The zero-point energy of springs on an infinite comb

Each site has a position x and a momentum p = −i∂/∂x. H is the sum of h over all shifts of the site numbers by multiples of 2. Enclose the ground-state energy per cell, e₀, for
  (a) 2h = p₁² + p₂² + 3x₁² + 4x₂² + 4(x₁ − x₂)² + 4(x₁ − x₃)²
  (b) 2h = p₁² + p₂² + 3x₁² + 4x₂² + 2(x₁ − x₂)² + (x₁ − x₃)²
  (c) 2h = p₁² + p₂² + 3x₁² + x₂² + 3(x₁ − x₂)² + 4(x₁ − x₃)²

Bounds are rounded outwards (lower ones down, upper ones up), and the rounded matrix W has its diagonal lowered where the proof needs it. Percentages come from the rounded numbers as printed.

(a) The potential is xᵀKx/2, with K = {K₁₁ = 15, K₁₂ = −4, K₁₃ = −4, K₂₂ = 8}, symmetric and periodic, with traces taken per cell. Dropping the springs gives e₀ ≥ 1 + √3/2 ≥ 1.8660, and a product of Gaussians gives e₀ ≤ ½Σ√Kᵢᵢ = √2 + √15/2 ≤ 3.3508. The exact answer is ½ tr √K, so let W be a rounded, symmetric √K. With A = ∇ + Wx and R = K − W², 2H = A†·A + ΣWᵢᵢ + xᵀRx. If R is diagonally dominant then R ⪰ 0, and ½ tr W is a lower bound. The energy of the state exp(−xᵀWx/2) exceeds that by ¼ tr(RW⁻¹), which is at most (tr R)/(4w) if W ⪰ w > 0.

Keeping only the diagonal and the bonds, take W = {W₁₁ = 3.4, W₁₂ = −0.6, W₁₃ = −0.6, W₂₂ = 2.5}.
Then R = {R₁₁ = 2.36, R₁₂ = −0.46, R₁₃ = 0.08, R₁₄ = −0.36, R₁₅ = −0.36, R₂₂ = 1.39, R₂₃ = −0.36}, whose diagonal dominates by 0.3, 0.21. So e₀ ≥ 2.95. Gershgorin's discs give w = 1.6, and e₀ ≤ 2.95 + 3.75/(4·1.6) = 2263/640 ≤ 3.5360, which does not improve on the earlier upper bound.

Take W = {W₁₁ = 3.68, W₁₂ = −0.62, W₁₃ = −0.56, W₁₄ = −0.06, W₁₅ = −0.04, W₂₂ = 2.68, W₂₃ = −0.06, W₂₄ = −0.02}.
Then R = {R₁₁ = 0.4356, R₁₂ = −0.1264, R₁₃ = 0.0024, R₁₄ = 0.0196, R₁₅ = −0.0228, R₁₆ = −0.0596, R₁₇ = −0.0448, R₁₈ = −0.0024, R₁₉ = −0.0016, R₂₂ = 0.4252, R₂₃ = 0.0196, R₂₄ = 0.0328, R₂₅ = −0.0596, R₂₆ = −0.004, R₂₇ = −0.0024}, whose diagonal dominates by 0.0028, 0.062. So e₀ ≥ 3.18. Gershgorin's discs give w = 1.74, and e₀ ≤ 3.18 + 0.8608/(4·1.74) ≤ 3.3037.

Hence 3.18 ≤ e₀ ≤ 3.3037, a gap of 8.6% of the upper bound on what the springs add (3.3037 − 1.866 = 1.4377). Numerically (uncertified) e₀ ≈ 3.2489, so the lower bound has 56% of the slack.

(b) Now K = {K₁₁ = 7, K₁₂ = −2, K₁₃ = −1, K₂₂ = 6}. Without springs, e₀ ≥ 1 + √3/2 ≥ 1.8660, and a product of Gaussians gives e₀ ≤ ½Σ√Kᵢᵢ = √6/2 + √7/2 ≤ 2.5477.

Take W = {W₁₁ = 2.5, W₁₂ = −0.4, W₁₃ = −0.2, W₂₂ = 2.3}.
Then R = {R₁₁ = 0.51, R₁₂ = −0.08, R₁₄ = −0.08, R₁₅ = −0.04, R₂₂ = 0.55, R₂₃ = −0.08}, whose diagonal dominates by 0.19, 0.31. So e₀ ≥ 2.4. Gershgorin's discs give w = 1.7, and e₀ ≤ 2.4 + 1.06/(4·1.7) = 869/340 ≤ 2.5559, which does not improve on the earlier upper bound.

Take W = {W₁₁ = 2.56, W₁₂ = −0.4, W₁₃ = −0.2, W₁₄ = −0.02, W₂₂ = 2.38, W₂₃ = −0.02}.
Then R = {R₁₁ = 0.2056, R₁₂ = −0.032, R₁₃ = 0.008, R₁₄ = 0.0188, R₁₅ = −0.0404, R₁₆ = −0.004, R₂₂ = 0.1748, R₂₃ = 0.0188, R₂₄ = −0.016, R₂₅ = −0.004, R₂₆ = −0.0004}, whose diagonal dominates by 0.0312, 0.0644. So e₀ ≥ 2.47. Gershgorin's discs give w = 1.72, and e₀ ≤ 2.47 + 0.3804/(4·1.72) = 8687/3440 ≤ 2.5253.

Hence 2.47 ≤ e₀ ≤ 2.5253, a gap of 8.4% of the upper bound on what the springs add (2.5253 − 1.866 = 0.6593). Numerically e₀ ≈ 2.5086, so the lower bound has 70% of the slack.

(c) Now K = {K₁₁ = 14, K₁₂ = −3, K₁₃ = −4, K₂₂ = 4}. Without springs, e₀ ≥ 1/2 + √3/2 ≥ 1.3660, and a product of Gaussians gives e₀ ≤ ½Σ√Kᵢᵢ = 1 + √14/2 ≤ 2.8709.

Keeping only the diagonal and the bonds, take W = {W₁₁ = 3.3, W₁₂ = −0.6, W₁₃ = −0.6, W₂₂ = 1.6}.
Then R = {R₁₁ = 2.03, R₁₂ = −0.06, R₁₃ = −0.04, R₁₄ = −0.36, R₁₅ = −0.36, R₂₂ = 1.08, R₂₃ = −0.36}, whose diagonal dominates by 0.45, 0.3. So e₀ ≥ 2.45. Gershgorin's discs give w = 1, and e₀ ≤ 2.45 + 3.11/(4·1) = 3.2275, which does not improve on the earlier upper bound.

Take W = {W₁₁ = 3.52, W₁₂ = −0.56, W₁₃ = −0.58, W₁₄ = −0.06, W₁₅ = −0.04, W₁₆ = −0.02, W₂₂ = 1.82, W₂₃ = −0.06, W₂₄ = −0.02, W₂₅ = −0.02}.
Then R = {R₁₁ = 0.612, R₁₂ = −0.0832, R₁₃ = −0.0328, R₁₄ = −0.03, R₁₅ = −0.0808, R₁₆ = 0.0484, R₁₇ = −0.0488, R₁₈ = −0.0144, R₁₉ = −0.002, R₁,₁₀ = −0.0008, R₂₂ = 0.3652, R₂₃ = −0.03, R₂₄ = 0.0032, R₂₅ = 0.0484, R₂₆ = −0.0264, R₂₇ = −0.0144, R₂₈ = −0.0024, R₂₉ = −0.0008, R₂,₁₀ = −0.0004}, whose diagonal dominates by 0.0128, 0.03. So e₀ ≥ 2.67. Gershgorin's discs give w = 1.06, and e₀ ≤ 2.67 + 0.9772/(4·1.06) = 6149/2120 ≤ 2.9005, which does not improve on the earlier upper bound.

Hence 2.67 ≤ e₀ ≤ 2.8709, a gap of 13% of the upper bound on what the springs add (2.8709 − 1.366 = 1.5049). Numerically e₀ ≈ 2.7639, so the upper bound has 53% of the slack.